The anatomy of a DQG certificate for HBOH, (9e, 9o)

The model geometry is planar Cs, with these bond lengths in Å: B–O 1.33; B–H1 1.22; O–H2 0.97. Angles: H1–B–O 126°, H2–O–B 116°. Dihedral: H1–B–O–H2 0°. H is the Coulomb Hamiltonian of 9 electrons in the 9 natural orbitals of a ²A′ CASSCF/cc-pVDZ solution, with 3 inner orbitals (3 a′) kept full. This finite model is defined by its integrals in double precision, and its lower bounds say nothing about the continuum.

Orbitals (Cs labels; main atomic weights; outer means beyond the valence shells):
1 (a′): σ(B–O, B–H1); B 2s 32%, H1 1s 30%, O 2p 24%
2 (a′): σ(B–O, B–H1); O 2p 48%, B 2p 28%
3 (a′): σ(O–H2); O 2p 64%, H2 1s 26%
4 (a″): π(B–O); O 2p 86%, B 2p 13%
5 (a′): on B; B 2p 65%, B 2s 27%
6 (a″): partly outer O p
7 (a′): σ*(O–H2); H2 1s 42%, O 2p 17%, O 2s 9%, non-valence 14%
8 (a′): σ*(B–O, B–H, O–H); B 2s 29%, H2 1s 17%, O 2p 16%
9 (a′): σ*(B–O, B–H1); B 2p 45%, H1 1s 28%, non-valence 18%

The determinant Φ with occupations |222210000⟩ and unpaired spins up lies at −100.6891 hartree. E is H's lowest doublet eigenvalue, in millihartree (mEh) from there, and −E will be called the correlation energy. Which spin and symmetry blocks of the D, Q and G conditions carry the lower bound, and which squares hold its slack?

Energy bounds are rounded outwards (lower ones down, upper ones up). The gaps and percentages that follow come from the printed numbers, except the channels' shares in Φ and Ψ, which are rounded to add up to 100%.

⟨H⟩ is linear in the one- and two-electron density matrices (the moments), so its minimum under conditions that every state obeys is a lower bound, here certified in interval arithmetic. The minimizing moments are called the optimum. With annihilators a, occupations n = a†a and their total N, ⟨B†B⟩ ≥ 0 for any linear combination B of monomials aa (D), a†a† (Q) or a†a (G). The moments are averaged over the doublet (Φ's and Ψ's below, too), and obey the sum rules ⟨S²⟩ = 3/4 and ⟨X(N − 9)⟩ = 0 for X = 1 or a†a. So the 9 electrons form 12 singlet and 24 triplet pairs, as do the 9 holes. The singlet operators are P(p,q) = (a_p↑a_q↓ + a_q↑a_p↓)/√2, P(p,p) = a_p↑a_p↓ and C(p,q) = (a†_p↑a_q↑ + a†_p↓a_q↓)/√2, and the triplets are represented by R(p,q) = a_p↑a_q↑ and M(p,q) = a†_p↑a_q↓. Each condition thus splits into a singlet and a triplet channel, which are matrices with a row for each operator.

Full CI (4,508 ²A′ functions) gives a state Ψ with the leading weights |222210000⟩ 0.957, |222012000⟩ 0.0059, |220210200⟩ 0.0049, |221111100⟩ 0.0046, |212111010⟩ 0.0036, |112210011⟩ 0.0027 and occupations 1.985, 1.979, 1.976, 1.974, 1.000, 0.026, 0.024, 0.021, 0.015. Ψ proves E ≤ −108.03 and is numerically exact, so a lower bound's gap to that is its own slack. DQG gives E ≥ −121.02 in 1.1 s, a gap of 12.99 mEh, or 12% of the correlation energy.

The multipliers found write H − L = Σ w B†B, with L the bound and w ≥ 0 in mEh, up to the sum rules and the spin average. So in Φ the squares add up to −L = 121.02 mEh. These are the largest, with the leading terms of each normalized B (all such details are uncertified).
block | terms of B that annihilate Φ | its other terms | w | ⟨B†B⟩ in Φ | product
G singlet A′ | 0.40 C(4,6) − 0.39 C(3,7) + 0.39 C(2,8) + … | 0.21 C(5,5) + 0.17 C(1,1) − 0.15 C(3,3) − 0.13 C(4,4) + 0.11 C(6,4) + … | 2188 | 0.029 | 63.5
G singlet A′ | 0.67 C(3,7) − 0.32 C(3,8) + 0.23 C(7,8) + … | −0.29 C(3,3) + 0.17 C(1,1) + 0.10 C(2,2) + 0.10 C(5,5) + 0.06 C(7,3) + … | 949 | 0.0089 | 8.45
G triplet A′ | 0.63 M(1,9) − 0.40 M(2,8) + 0.33 M(2,9) + … | −0.05 M(9,1) − 0.04 M(5,2) + 0.04 M(8,2) − 0.03 M(8,5) − 0.03 M(9,2) + … | 787 | 0.0087 | 6.85
G singlet A′ | 0.55 C(2,9) − 0.43 C(1,8) + 0.27 C(3,7) + … | −0.14 C(1,1) + 0.10 C(4,4) + 0.05 C(9,2) − 0.04 C(8,1) + 0.04 C(6,4) + … | 789 | 0.0082 | 6.47
That is 70% of the sum.

In Ψ they add up to the gap, and the bound would be exact if every B annihilated Ψ. These are the largest there.
block | terms of B that annihilate Φ | its other terms | w | ⟨B†B⟩ in Ψ | product
G singlet A′ | 0.40 C(4,6) − 0.39 C(3,7) + 0.39 C(2,8) + … | 0.21 C(5,5) + 0.17 C(1,1) − 0.15 C(3,3) − 0.13 C(4,4) + 0.11 C(6,4) + … | 2188 | 0.00037 | 0.810
G singlet A′ | 0.55 C(2,9) − 0.43 C(1,8) + 0.27 C(3,7) + … | −0.14 C(1,1) + 0.10 C(4,4) + 0.05 C(9,2) − 0.04 C(8,1) + 0.04 C(6,4) + … | 789 | 0.00088 | 0.694
G singlet A′ | 0.67 C(3,7) − 0.32 C(3,8) + 0.23 C(7,8) + … | −0.29 C(3,3) + 0.17 C(1,1) + 0.10 C(2,2) + 0.10 C(5,5) + 0.06 C(7,3) + … | 949 | 0.00070 | 0.664
G singlet A′ | 0.48 C(1,8) − 0.29 C(8,7) + 0.29 C(1,7) + … | 0.32 C(5,5) − 0.21 C(1,1) + 0.11 C(4,4) + … | 189 | 0.0033 | 0.624
That is 21% of the sum.

Each channel's share of those two sums, over all its squares before rounding, and the bound without it:
channel | rows | in Φ | in Ψ | E ≥ without it | factor on the gap
D singlet | 45 | 6% | 10% | −126.45 | ×1.42
D triplet | 36 | < 1% | 4% | −122.43 | ×1.11
Q singlet | 45 | 7% | 8% | −127.89 | ×1.53
Q triplet | 36 | < 1% | 2% | −121.40 | ×1.03
G singlet | 81 | 70% | 57% | −790 | ×52.5
G triplet | 81 | 17% | 19% | −139.1 | ×2.39

Without the G singlet, the optimum violates G, for example on orbitals 3 [σ(O–H2)], 5 [on B], 7 [σ*(O–H2)] and 9 [σ*(B–O, B–H1)]. Take B₁ = a†₇↓a₅↓, B₂ = a†₃↓a₉↓ and B₃ = a†₃↑a₅↑.
rounded mean of | Ψ | optimum
B₁†B₁ = n₅↓(1−n₇↓) = n₅↓ − n₅↓n₇↓ | 0.494 | 0.337
B₂†B₂ = (1−n₃↓)n₉↓ = n₉↓ − n₃↓n₉↓ | 0.000 | 0.103
B₃†B₃ = (1−n₃↑)n₅↑ = n₅↑ − n₃↑n₅↑ | 0.006 | 0.087
B₁†B₂ = a†₅↓a₇↓a†₃↓a₉↓ = −a†₃↓a†₅↓a₉↓a₇↓ | −0.003 | −0.204
B₁†B₃ = a†₅↓a₇↓a†₃↑a₅↑ = a†₃↑a†₅↓a₇↓a₅↑ | 0.004 | 0.144
B₂†B₃ = a†₉↓a₃↓a†₃↑a₅↑ = −a†₃↑a†₉↓a₅↑a₃↓ | 0.000 | 0.015
For B = B₁ + B₂ − B₃, the last column gives ⟨B†B⟩ = 0.337 + 0.103 + 0.087 − 2×0.204 − 2×0.144 − 2×0.015 = −0.199, against 0.486 in Ψ.

Without the G triplet, the optimum violates G, for example on orbitals 4 [π(B–O)] and 6 [partly outer O p]. Take B₁ = a†₄↑a₄↓ and B₂ = a†₆↑a₆↓.
rounded mean of | Ψ | optimum
B₁†B₁ = (1−n₄↑)n₄↓ = n₄↓ − n₄↑n₄↓ | 0.006 | 0.001
B₂†B₂ = (1−n₆↑)n₆↓ = n₆↓ − n₆↑n₆↓ | 0.006 | 0.000
B₁†B₂ = a†₄↓a₄↑a†₆↑a₆↓ = a†₄↓a†₆↑a₆↓a₄↑ | −0.005 | −0.008
In the last column B₂ has a mean square of about zero, which by Cauchy–Schwarz leaves no room for such a cross term. For B = B₁ + B₂, ⟨B†B⟩ = 0.001 + 0.000 − 2×0.008 = −0.015, against 0.002 in Ψ.

Without the Q singlet, the optimum violates Q, for example on orbitals 1 [σ(B–O, B–H1)] and 5 [on B]. Take B₁ = a†₁↑a†₁↓ and B₂ = a†₅↑a†₅↓.
rounded mean of | Ψ | optimum
B₁†B₁ = (1−n₁↑)(1−n₁↓) = 1 − n₁↑ − n₁↓ + n₁↑n₁↓ | 0.003 | 0.008
B₂†B₂ = (1−n₅↑)(1−n₅↓) = 1 − n₅↑ − n₅↓ + n₅↑n₅↓ | 0.002 | −0.003
B₁†B₂ = a₁↓a₁↑a†₅↑a†₅↓ = a†₅↑a†₅↓a₁↓a₁↑ | 0.000 | −0.043
The last column's −0.003 for B₂ is already impossible, and the cross term makes it worse. For B = B₁ + B₂, ⟨B†B⟩ = 0.008 − 0.003 − 2×0.043 = −0.081, against 0.005 in Ψ.

Without the D singlet, the optimum violates D, for example on orbitals 5 [on B] and 9 [σ*(B–O, B–H1)]. Take B₁ = a₉↓a₉↑ and B₂ = a₅↓a₅↑.
rounded mean of | Ψ | optimum
B₁†B₁ = n₉↑n₉↓ | 0.003 | 0.007
B₂†B₂ = n₅↑n₅↓ | 0.002 | 0.007
B₁†B₂ = a†₉↑a†₉↓a₅↓a₅↑ | 0.000 | −0.044
In the last column the cross term's size exceeds the Cauchy–Schwarz limit √(0.007×0.007) = 0.007. For B = B₁ + B₂, ⟨B†B⟩ = 0.007 + 0.007 − 2×0.044 = −0.074, against 0.005 in Ψ.

Without the D triplet, the optimum violates D, for example on orbitals 4 [π(B–O)] and 6 [partly outer O p]. For B = a₆↑a₄↑, B†B = n₄↑n₆↑ has the mean 0.0007 in Ψ, but −0.0010 in that optimum.

Dropping a single symmetry block of G gives these lower bounds, and factors on the gap.
symmetry | rows | singlet | triplet
A′ | 53 | −778 (×51.6) | −138.6 (×2.35)
A″ | 28 | −127.25 (×1.48) | −121.03 (×1.00)